The first gap of a non-separable three-dimensional optical lattice, without searching the zone

An atom in the infinite continuum has H = −(∂x² + 0.75∂y² + ∂z²) + V, of period 2π in each coordinate, with

V = −0.5 C₁ − 0.8 C₂ − 0.6 C₃ − 0.2 C₄ + 0.2 C₅
C₁ = cos x
C₂ = cos y
C₃ = cos z
C₄ = cos x cos y
C₅ = cos y cos z

All quantities are dimensionless, and Eₙ(k) is the nth Bloch level. Bound Δ = min E₂(k) − max E₁(k).

Bounds are rounded outwards (lower ones down, upper ones up). Percentages and bounds on Δ come from the printed numbers.

First compare with separable potentials. For factors in [−1, 1], a product falls short of 1 by at most the sum of their shortfalls, and is at most the mean of their squares. Both bounds are exact at the origin:

−1 + cos x + cos y ≤ C₄ ≤ 1/2 + (1/4) cos 2x + (1/4) cos 2y
−1 + cos y + cos z ≤ C₅ ≤ 1/2 + (1/4) cos 2y + (1/4) cos 2z
V ≥ V₋ = −0.3 − 0.5 cos x − 0.05 cos 2x − 0.6 cos y − 0.05 cos 2y − 0.4 cos z
V ≤ V₊ = 0.3 − 0.7 cos x − cos y + 0.05 cos 2y − 0.6 cos z + 0.05 cos 2z

Their bands are sums of one-dimensional bands, whose edges are periodic or antiperiodic levels. Leaving out the constants:

axis | V₋: band 1 starts above | V₋: band 2 starts above | V₊: band 1 ends below
x | −0.118 | 0.470 | −0.151
y | −0.204 | 0.425 | −0.421
z | −0.076 | 0.427 | −0.082

So E₁ ≤ 0.3 − 0.151 − 0.421 − 0.082 = −0.354 and, exciting along z, E₂ ≥ −0.3 − 0.118 − 0.204 + 0.427 = −0.195. That proves Δ ≥ 0.159.

Next put walls at x, y, z = ±π. Every Bloch state is allowed by free (Neumann) walls, and every state within hard (Dirichlet) walls obeys any Bloch condition. So at all k, E₂ is at least the second free level N₂, and E₁ at most the first hard level D₁. The box's states separate by parity. Term by term V ≥ −(0.5×1 + 0.8×1 + 0.6×1 + 0.2×1 + 0.2×1) = −2.3, and subdividing the cell proves V ≥ v = −1.91.

The factor cosⁿ(x/2) vanishes on the walls, and has ⟨−∂x²⟩ = n²/(8n − 4) and ⟨cos hx⟩ = n!²/[(n − h)!(n + h)!]. The product with n = 2, 2 and 1 has kinetic energy 1/3 + 1/4 + 1/4, and ⟨C₁⟩ = 2/3, ⟨C₂⟩ = 2/3, ⟨C₃⟩ = 1/2, ⟨C₄⟩ = 4/9 and ⟨C₅⟩ = 1/3. So D₁ ≤ −0.355, which with the bound from V₋ gives Δ ≥ 0.16.

N₂ is the least of the second all-even free level and the other parities' lowest ones.

In large bases of sines and cosines, Ritz's method and a Schur complement, with V ≥ −1.91 on the omitted functions, give:

walls | first function | its energy | lowest level | second level
free | 1 | 0 | [−0.591, −0.590] | [0.575, 0.576]
free | sin(z/2) | 0.55 | [−0.03484, −0.03483] | –
free | sin(y/2) | 0.5875 | [0.175, 0.176] | –
free | sin(x/2) | 0.5 | [0.082, 0.083] | –
free | sin(y/2) sin(z/2) | 1.1875 | [0.849, 0.850] | –
free | sin(x/2) sin(z/2) | 1.05 | [0.645, 0.646] | –
free | sin(x/2) sin(y/2) | 1.0375 | [0.726, 0.727] | –
free | sin(x/2) sin(y/2) sin(z/2) | 1.6375 | [1.412, 1.413] | –
hard | cos(x/2) cos(y/2) cos(z/2) | −0.2625 | [−0.41213, −0.41212] | –

So N₂ ≥ −0.03484, from the sin(z/2) level, D₁ ≤ −0.41212, and Δ ≥ 0.37728. Conversely, E₂ ≤ −0.03483 at k = (0, 0, 1/2) and E₁ ≥ −0.41213 at (1/2, 1/2, 1/2), so Δ ≤ 0.37730. Reflected in the walls, a box's states are Bloch states, and here the walls lose nothing within the precision. Smaller bases, with at least one function for each level, fall short of that upper bound on Δ as follows.

kinetic energy up to | free functions | N₂ ≥ | D₁ ≤ | Δ ≥ | relative shortfall | time
1 | 13 | −0.97 | −0.26 | −0.71 | 288% | 0.2 s
2.5 | 36 | −0.09 | −0.34 | 0.25 | 34% | 0.2 s
5 | 88 | −0.0351 | −0.4103 | 0.3752 | 0.56% | 91 ms
10 | 213 | −0.03484 | −0.41212 | 0.37728 | 0.0053% | 0.1 s

Moving one pair of walls to 0 and 2π gives N₂ ≥ −0.525 and D₁ ≤ 0.206 for x; N₂ ≥ −0.571 and D₁ ≤ 0.336 for y; N₂ ≥ −0.5 and D₁ ≤ 0.044 for z. Each of these fails to separate the bands.